The transverse-field Ising model on a 6-site fragment of the triangular lattice, at Γ = 1.5

With Pauli matrices on 6 sites, H = C − Γ Σ Xᵢ and C = Σ J ZᵢZⱼ over 7 bonds:
J = 1 on 1–2, 1–5, 1–6, 2–3, 2–6, 4–5, 5–6
Bound the lowest energy E₀.

Bounds are rounded outwards (lower ones down, upper ones up), and the values g(b) are rounded down before they are summed. Errors come from the printed bounds.

C is least, −5, in 2 configurations, such as {2,5} down, which frustrates 1–6. So −5 − 6×1.5 = −14 ≤ E₀ ≤ −9, the energy with every X = 1. Give each site half of its bonds' energy, of size at most ½Σ|J|. Xᵢ anticommutes with that, so E₀ ≥ −2×√(1.5² + 0.5²) − 4×√(1.5² + 1.5²) ≥ −11.648.

No off-diagonal element is positive, so E₀ ≥ min Hψ/ψ over configurations, for any ψ > 0 (Barta). Take ψ = r^(C/2) with r = 0.757. If flipping site i raises C by 2bᵢ, then Hψ/ψ = Σ g(bᵢ) with g(b) = −b/2 − 1.5×0.757ᵇ, which is at least −2.151 at b = 3, −1.636 at 1, −1.482 at −1, −1.958 at −3. The worst configuration at each value of C:
C | configurations | down spins of the worst | Hψ/ψ
−5 | 2 | {2,5} | 2g(3) + 4g(1) ≥ −10.846
−3 | 12 | {1,3,4} | g(3) + 4g(1) + g(−1) ≥ −10.177
−1 | 22 | {1,3} | g(3) + 2g(1) + 3g(−1) ≥ −9.869
1 | 16 | {2} | g(3) + g(1) + 3g(−1) + g(−3) ≥ −10.191
3 | 6 | {3,4} | 2g(1) + 2g(−1) + 2g(−3) ≥ −10.152
5 | 4 | {3} | g(1) + 2g(−1) + 3g(−3) ≥ −10.474
7 | 2 | {} | 2g(−1) + 4g(−3) ≥ −10.796
So Barta's bound is E₀ ≥ −10.846.

The eigenvector certifies −9.96892 ≤ E₀ ≤ −9.96891. It has mean X ≈ 0.90, and weight ≈ 0.15 on the 2 minima of C. Optimized Barta and Rayleigh bounds, with sizes counted after symmetry, and errors from that upper end relative to the 0.96891 that it gains below −9:
  log ψ ∝ C (1 parameter): −10.836 (89%) and −9.935 (3.5%)
  a weight per bond (3 parameters): −10.370 (41%) and −9.946 (2.4%)
  + ZᵢZⱼ at distance 2 (5 parameters): −10.094 (13%) and −9.9667 (0.23%)
  + all ZᵢZⱼ (7 parameters): −10.026 (5.9%) and −9.96849 (0.043%)
  + any function of each bᵢ (9 parameters): −9.985 (1.7%) and −9.96881 (0.010%)
Minimizing ⟨H⟩ subject only to ⟨O†O⟩ ≥ 0 needs no enumeration. It gives −10.033 (6.6%; 24 moments) with O spanned by 1 and single Paulis, −10.033 (6.6%; 37 moments) with bond ZZ too and −9.96912 (0.022%; 130 moments, 0.1 s) with all bond strings.

The two simple lower bounds at other fields, each retuned, with wC shared out among the sites and the rest bounded by C's minimum:
Γ | w | anticommutation ≥ | r | Barta ≥ | E₀ ≤
0.25 | 0.2 | −6.11 | 0.45 | −5.50 | −5.14
1 | 0.8 | −9.41 | 0.685 | −8.39 | −7.40
3 | 1 | −19.50 | 0.857 | −19.07 | −18.51
10 | 1 | −60.48 | 0.9521 | −60.36 | −60.16